A spin-1 Coulomb problem with Weyl spin–orbit coupling

In effective atomic units, H = ½p² + 0.4S·p − 1/r, with spin-1 matrices S. Enclose E, the lowest level with total angular momentum J = 2, in the 3D continuum.

Bounds are rounded outwards (lower ones down, upper ones up), and each ε up to which W ≥ 0 is proved is rounded down. Gaps and percentages come from the printed numbers.

Without the attraction, H₀ has the lowest band ½p² − √((0.4p_x)² + (0.4p_y)² + (0.4p_z)²). Its minimum is at |p| = 0.4, where the energy is E₀ = −0.4²/2 = −0.08.

Absorbing the coupling into a matrix gauge field costs at most (0.16 + 0.16)/2, so the diamagnetic inequality gives E ≥ −0.5 − 0.16 = −0.66. Giving 0.275p² to the attraction puts its lowest level in this sector, n = 2, at −0.125/0.55. Then the band of H₀ − 0.275p² starts at −0.4²/0.9 = −8/45. Together, E ≥ −0.4051. From above, the trial function r e^(−λr) with nℓ = 2p has ⟨H⟩ = 0.5λ² − 0.5λ, and λ = 0.5 gives E ≤ −0.125.

To prove E ≥ ε, show that H − ε has no negative eigenvalue. For a share t of the kinetic energy, write H − ε = [t(p² + λ²)/2 − 1/r] + W. The bracket is diagonal in the Sturmians, which are Coulomb functions with the common exponent λ and ⟨1/r⟩ = 1, here times i^ℓ. Its entries are tλn − 1, with n = radial nodes + ℓ + 1, so only the first few are negative. If W ≥ 0, then W ≥ WP(PWP)⁻¹PW for any projector P (Aronszajn), and with P on a few Sturmians that leaves a finite matrix. For one function φ, with w = ⟨s, Wφ⟩ on each Sturmian s, the determinant changes sign, so that one negative eigenvalue is lifted, if ⟨φ, Wφ⟩ + Σw²/(tλn − 1) < 0. Sturmians left out of a table have w = 0.

Take t = 0.5, λ = 0.8 and ε = −0.321. Then the band of H₀ − 0.25p² starts at −0.4²/1 = −0.16. That is at least ε + tλ²/2 = −0.161, so W ≥ 0. For the single Sturmian φ with nℓ = 2p,
  Wφ = [0.8/r + 0.001 + 0.4S·p]φ.
The table has each operator's element between s and φ at λ = 1. By scaling, w is their sum with the weights 0.001/0.8 = 0.00125 and 0.4, plus 0.8 for s = φ.
s (nℓ) | overlap | S·p | w | tλn − 1 | w²/(tλn − 1)
2p | 2 | 0 | 0.8025 | −0.2 | −3.220
3p | −1 | 0 | −0.001250 | 0.2 | 7.8e-6
3d | 0 | −√3 | −0.6928 | 0.2 | 2.400
The last column and ⟨φ, Wφ⟩ = 0.8025 add up to −0.017 < 0. That lifts the bracket's only negative entry, so E ≥ −0.321.

A mixture φ = Σ c·s does better, at t = 0.45, λ = 0.8 and ε = −0.297. Then the band of H₀ − 0.225p² starts at −0.4²/1.1 = −8/55. That covers ε + tλ²/2 = −0.153. With ⟨X⟩ for ⟨s, Xφ⟩ at λ = 0.8,
  w = ⟨s, Wφ⟩ = 0.44·n·c − 0.023⟨1⟩ + 0.4⟨S·p⟩.
s (nℓ) | c | ⟨1⟩ | ⟨S·p⟩ | w | tλn − 1 | w²/(tλn − 1)
2p | 5 | 12.50 | −5.196 | 2.034 | −0.28 | −14.78
3p | 0 | −6.250 | 0 | 0.1438 | 0.08 | 0.2585
3d | 3 | 11.2500 | −10.7096 | −0.5826 | 0.08 | 4.243
4p | 0 | 0 | 1.643 | 0.6572 | 0.44 | 0.9816
4d | 0 | −4.593 | 0 | 0.1056 | 0.44 | 0.025
4f | 1 | 5.000 | −6.148 | −0.8142 | 0.44 | 1.507
5d | 0 | 0 | 0.4472 | 0.1789 | 0.8 | 0.040
5f | 0 | −1.768 | 0 | 0.04066 | 0.8 | 0.0021
Here Σ cw = 7.608 and the last column sums to −7.723. Their total is negative, so E ≥ −0.297.

Now P takes all Sturmians with n ≤ N. The upper bound is Rayleigh–Ritz's in the same shells, with its own λ, and both are checked in interval arithmetic.
N | functions | λ | t | lower | upper | gap/binding | seconds, given λ
2 | 1 | 0.8 | 0.5 | −0.321 | −0.12 | 0.96 | 0.007
3 | 3 | 0.75 | 0.494 | −0.2976 | −0.253 | 0.21 | 0.009
4 | 6 | 0.75 | 0.483 | −0.29100 | −0.2883 | 0.013 | 0.009
6 | 12 | 0.75 | 0.482 | −0.290206 | −0.290161 | 2.1e-4 | 0.009
8 | 18 | 0.75 | 0.48 | −0.29019371 | −0.29019310 | 2.9e-6 | 0.008
11 | 27 | 0.75 | 0.48 | −0.29019353128 | −0.29019353051 | 3.7e-9 | 0.008
The binding energy obeys 0.21019353051 ≤ E₀ − E ≤ 0.21019353128, and relative gaps use its lower end. The earlier lower bounds fall short of the best upper one by 176% (diamagnetic inequality), 55% (shared kinetic energy), 15% (one-function projection) and 3.2% (mixture).

Perturbation theory from −1/8 adds −0.24 (ℓ = 2) at second order. Its total, −0.3650, is below the best lower bound by 36% of the binding energy.

At N = 6 and λ = 0.75, a small t leaves more Sturmians with tλn < 1, and a large t makes W ≥ 0 fail sooner:
t | 1/(tλ) | W ≥ 0 is proved up to ε = | lower
0.05 | 26.7 | −0.0983 | none found
0.1 | 13.3 | −0.1171 | none found
0.3 | 4.44 | −0.1987 | −0.29032
0.482 | 2.77 | −0.2901 | −0.290206
0.74 | 1.80 | −0.5159 | −0.516

The best Ritz function's moments (uncertified), with the first trial's in brackets, are ⟨1/r⟩ ≈ 0.307 (0.250), ⟨r⟩ ≈ 3.94 (5.00) and ⟨S·p⟩ ≈ −0.683 (0). The weights of ℓ = 1, 2 and 3 are 0.4916, 0.4163 and 0.0921.

Other levels, bounded the same way:
sector | level | lower | upper | level − E ≥ | ≤
J = 1 | 1 | −0.64965 | −0.64964 | −0.35946 | −0.35944
J = 3 | 1 | −0.21201 | −0.21200 | 0.07818 | 0.07820

The sector's lowest level of H + gS·p is concave in g, and its slope is the mean ⟨S·p⟩. So the chords between lower bounds at ±g and E ≤ −0.29019353051 enclose that mean.
g | lower at g | lower at −g | mean ≥ | ≤
0.1 | −0.36357377080 | −0.22723293870 | −0.74 | −0.62
0.01 | −0.29707306716 | −0.28341770047 | −0.688 | −0.677
0.001 | −0.29087682825 | −0.28951127132 | −0.6833 | −0.6822